Bounds on ground-state correlations in the depleted Kondo model on the two-leg ladder at n = 1

Spin-½ electrons move on an infinite one-dimensional lattice with sites A, B, C and D in each cell. Each site i of kind B or C also has a localized spin ½, labelled i′. Each cell's bonds, with the far end's cell offset in brackets, are of two types:
  α (legs): A–C, B–D, C–A(1), D–B(1), with t = 1
  β (rungs): A–B, C–D, with t = 2
Each site has three bonds.

  H = −Σ_bonds t T_ij + Σ_sites J_K S_i·S_i′,

with T_ij = Σ_σ (c†_iσ c_jσ + h.c.), q_i = n_i − 1 and S_i the spin at i. Here J_K = 0 on A and D; J_K = 4 on B and C. There is n = 1 electron per site, and e is the ground-state energy per site. What can be proved about ⟨S(B0)·S(B0′)⟩ and ⟨q(A0)²⟩ and about other local means, in any ground state averaged over the translations and point symmetries of H? Sites are named by position, so B1 is site B of cell 1.

Bounds and proved ranges are rounded outwards (lower ends down, upper ends up). Percentages and ratios come from the printed numbers.

Averaging also over spin rotations and the particle–hole symmetry changes none of the means bounded here. The state's expectation values (moments) have the given density, and obey four more kinds of constraint. Minimizing and maximizing a mean over all symmetric moments that do so is a semidefinite program, whose dual certifies the range.

Positivity: ⟨O†O⟩ ≥ 0 for every O on one bond, and for all linear combinations of the following. Operators are taken from windows: those of radius 0 to 5, counted in bonds, around the site B0 hold 1, 4, 8, 12, 16 and 20 sites. The largest supplies c_i; {b_i, S_i′ c_i}. That of radius 1 supplies S_i; {n_i, n_i², S_i S_i′}; c_i c_i; c†_i c_j; c_i c_j; q_i c_j; S_i c_j; c†_i c_j c_j; S_i S_j; c†_i c_j c_k; S_i c_l; q_i c_l; S_i b_j. Here a pair i, j is a bond; a triple i, j, k is any three connected sites; l is two bonds from i; b_iσ = (2n_i,−σ − 1)c_iσ. Adjoints and all spin components are included, and an index may be primed. These involve 801 moments and give e ≥ −2.5085.

Energy: a ground state lies below every trial state. Uncorrelated sites, filled at random so as to minimize just the on-site terms, have energy −1.5. A Fermi sea among frozen local spins (a net spin of 0.23 per site) gives e ≤ −2.1365. Matrix-product states of bond dimension 16, 40 and 100 give e ≤ −2.4734, −2.4811 and −2.4813, the last with Sᶻ = 1 per cell. So the moments' energy is held below −2.4813.

Stationarity: ⟨[H, O]⟩ = 0 for every number-conserving O. A search among O of low degree gave 21 independent equations with no new moments, raising the bound to −2.5072.

Stability: the state is a ground state of H − μN for some chemical potential μ, so ⟨O†[H − μN, O]⟩ ≥ 0. This is imposed for linear combinations of one-site operators from the window of radius 1. Particle–hole symmetry allows μ = 0, so they may add or remove particles. For Hermitian O it is the sum rule ⟨[O, [H, O]]⟩ ≥ 0:
  O = q(B0) gives 2⟨T(A0,B0)⟩ + 2⟨T(B0,D0)⟩ ≥ 0;
  O = Sᶻ(B0) gives 0.5⟨T(A0,B0)⟩ − (8/3)⟨S(B0)·S(B0′)⟩ + 0.5⟨T(B0,D0)⟩ ≥ 0.

The table has the proved ranges as constraints are added, and then as some are weakened again.
constraints | ⟨S(B0)·S(B0′)⟩ | ⟨q(A0)²⟩ | seconds
single bonds and energy | −0.699 to 0.197 | 0.044 to 0.921 | <0.1
positivity and energy | −0.499 to −0.332 | 0.222 to 0.742 | 3
+ stationarity | −0.463 to −0.367 | 0.268 to 0.711 | 3
+ stability | −0.463 to −0.367 | 0.268 to 0.711 | 3
all four, with the mean-field ceiling −2.1365 | −0.528 to −0.303 | 0.201 to 0.791 | 4
no energy ceiling | −0.528 to −0.303 | 0.201 to 0.791 | 4
no energy ceiling and no stability | −0.608 to 0.250 | 0.000 to 1.000 | 3
For ⟨S(B0)·S(B0′)⟩, stationarity narrows the range by 43%. With no ceiling it is 2.3 times as wide, and there stability cuts 74% of the range. For ⟨q(A0)²⟩, stationarity narrows the range by 15%. With no ceiling it is 1.3 times as wide, and there stability cuts 41% of the range.

With all constraints, and P_ij = c†_i↑ c†_i↓ c_j↓ c_j↑ + h.c., the proved ranges are these, beside uncertified values.
mean | bonds apart | proved range | best trial state | mean field
⟨q(A0)²⟩ | 0 | 0.268 to 0.711 | 0.320 | 0.443
⟨q(B0)²⟩ | 0 | 0.265 to 0.344 | 0.305 | 0.418
⟨T(B0,D0)⟩ | 1 | 0.294 to 0.608 | 0.420 | 0.334
⟨T(A0,B0)⟩ | 1 | 0.996 to 1.387 | 1.226 | 1.600
⟨S(B0)·S(B0′)⟩ | 0 | −0.463 to −0.367 | −0.418 | −0.101
⟨S(A0)·S(B0)⟩ | 1 | −0.237 to −0.058 | −0.194 | −0.274
⟨S(B0)·S(D0)⟩ | 1 | −0.107 to 0.058 | −0.053 | −0.045
⟨S(A0)·S(D0)⟩ | 2 | −0.191 to 0.131 | 0.091 | 0.031
⟨S(D0)·S(D1)⟩ | 2 | −0.390 to 0.160 | 0.085 | 0.028
⟨q(A0) q(B0)⟩ | 1 | −0.290 to −0.102 | −0.209 | −0.320
⟨q(B0) q(D0)⟩ | 1 | −0.128 to 0.054 | −0.026 | −0.014
⟨q(D0) q(D1)⟩ | 2 | −0.516 to 0.517 | −0.001 | −0.0002
⟨q(A0) q(D0)⟩ | 2 | −0.358 to 0.323 | −0.023 | −0.009
⟨P(B0,D0)⟩ | 1 | −0.043 to 0.109 | 0.026 | 0.014
⟨P(A0,B0)⟩ | 1 | 0.109 to 0.285 | 0.209 | 0.320

The sign of the spin correlation is antiferromagnetic for ⟨S(B0)·S(B0′)⟩ and ⟨S(A0)·S(B0)⟩, and left open for ⟨S(B0)·S(D0)⟩, ⟨S(A0)·S(D0)⟩ and ⟨S(D0)·S(D1)⟩. The ranges prove, for instance, ⟨T(A0,B0)⟩ > ⟨T(B0,D0)⟩. They exclude the mean-field value of ⟨q(B0)²⟩, ⟨T(A0,B0)⟩, ⟨S(B0)·S(B0′)⟩, ⟨S(A0)·S(B0)⟩, ⟨q(A0) q(B0)⟩ and ⟨P(A0,B0)⟩. The energy itself is known to 2.6% of the 0.9813 gained over the uncorrelated sites: −2.5072 ≤ e ≤ −2.4813.